Spectral gap of a quantum graph with 14 vertices and 18 wires

The wires are AB, AI, CD, EH, JN of length 1; AK, DF, FI, GJ, GM, IK of length 2; BC, BE, CH, DL, EF, EG, HJ of length 3. The Hamiltonian is −d²/dx², with ψ continuous and outgoing slopes that add up to zero at each vertex, so λ₁ = 0. Bound the gap λ₂. Does deleting a wire raise it or lower it?

Bounds are rounded outwards (lower ones down, upper ones up). Percentages and ratios come from the printed bounds.

Cutting DL, GM or JN disconnects the graph, so rearrangement compares it only with an interval of the same length 38 (Nicaise): λ₂ ≥ π²/1444 ≥ 0.00683.

From above, take ψ linear on each wire, with A = −6, B = −4, C = −3, D = −5, E = 2, F = −4, G = 10, H = 3, I = −6, J = 10, K = −7, L = −6, M = 12, N = 10.

wire | ℓ | ∫ψ′² | ∫ψ | ∫ψ²
AB | 1 | 4 | −5 | 76/3
AI | 1 | 0 | −6 | 36
AK | 2 | 1/2 | −13 | 254/3
BC | 3 | 1/3 | −21/2 | 37
BE | 3 | 12 | −3 | 12
CD | 1 | 4 | −4 | 49/3
CH | 3 | 12 | 0 | 9
DF | 2 | 1/2 | −9 | 122/3
DL | 3 | 1/3 | −33/2 | 91
EF | 3 | 12 | −3 | 12
EG | 3 | 64/3 | 18 | 124
EH | 1 | 1 | 5/2 | 19/3
FI | 2 | 2 | −10 | 152/3
GJ | 2 | 0 | 20 | 200
GM | 2 | 2 | 22 | 728/3
HJ | 3 | 49/3 | 39/2 | 139
IK | 2 | 1/2 | −13 | 254/3
JN | 1 | 0 | 10 | 100
all | 38 | 533/6 | −1 | 3934/3

With its mean removed, λ₂ ≤ (533/6)/(3934/3 − (−1)²/38) = 10127/149489 ≤ 0.06775.

On all such functions, ∫ψ′² − 0.066∫ψ² has the diagonal (2.412, 1.513, 1.513, 1.701, 1.78, 1.179, 1.179, 1.513, 1.89, 1.701, 0.912, 0.2673, 0.456, 0.978) and the off-diagonals −1.011 for ℓ = 1, −0.522 for ℓ = 2 and −0.3663 for ℓ = 3. Of its pivots 2.41, 1.09, 1.39, 0.966, 1.64, 0.792, 1.09, 0.352, −0.026, 25.8, 2.43, 0.218, 0.166, 0.0074, one is negative, so these functions' gap exceeds 0.066. The rest of a general ψ vanishes at the vertices, adds its energy without a cross term, and costs at least π²/9. By Cauchy–Schwarz, 1/λ₂ ≤ 1/0.066 + 9/π², so λ₂ ≥ 0.06225. Dividing the wires into equal elements, the same two arguments give:

length | nodes | lower | upper | width/upper | time
1 | 34 | 0.06471 | 0.06515 | 0.68% | 2 ms
1/2 | 72 | 0.06477 | 0.06489 | 0.18% | 4 ms
1/4 | 148 | 0.064789 | 0.064816 | 0.042% | 20 ms
1/8 | 300 | 0.0647928 | 0.0647996 | 0.010% | 60 ms

On a wire of length ℓ, a solution of energy k² is fixed by its end values, which allows an exact count. The number of levels below k² is Σ⌊kℓ/π⌋ plus the number of negative Gaussian pivots of the vertex matrix with diagonal Σ cot kℓ and off-diagonals −1/sin kℓ.

Here every kℓ is below π, so only the pivots count.

k | pivots, A to N | count
0.25454 | 9.48, 4.27, 5.44, 3.78, 6.41, 3.09, 4.26, 1.32, −0.417, 30.7, 8.35, 0.842, 0.648, 0.00018 | 1
0.25455 | 9.48, 4.27, 5.44, 3.78, 6.41, 3.09, 4.26, 1.31, −0.418, 30.6, 8.35, 0.842, 0.648, −8.6×10⁻⁵ | 2

The count alone gives 0.0647906 ≤ λ₂ ≤ 0.0647958, and its lower bound is 9.5 times the first one. The elements' best lower bound is sharper, so in all 0.0647928 ≤ λ₂ ≤ 0.0647958.

Deleting a wire removes both a connection and some length. The same count is repeated for each wire that lies on a loop.

deleted | trial ψ at its vertices | new λ₂ ≥ | new λ₂ ≤ | change of midpoint
EG | 2, 10 | 0.040582 | 0.040583 | −37%
HJ | 3, 10 | 0.046631 | 0.046632 | −28%
BE | −4, 2 | 0.049354 | 0.049355 | −24%
CH | −3, 3 | 0.047759 | 0.047760 | −26%
EF | 2, −4 | 0.049812 | 0.049813 | −23%
AB | −6, −4 | 0.046941 | 0.046942 | −28%
CD | −3, −5 | 0.052572 | 0.052573 | −19%
FI | −4, −6 | 0.058513 | 0.058514 | −9.7%
AK | −6, −7 | 0.067870 | 0.067871 | +4.7%
BC | −4, −3 | 0.066458 | 0.066459 | +2.6%
DF | −5, −4 | 0.065832 | 0.065833 | +1.6%
EH | 2, 3 | 0.061694 | 0.061695 | −4.8%
IK | −6, −7 | 0.068345 | 0.068346 | +5.5%
AI | −6, −6 | 0.066108 | 0.066109 | +2.0%
GJ | 10, 10 | 0.074799 | 0.074800 | +15%

Among these, the largest rise is 15%, for GJ, and the largest fall is 37%, for EG.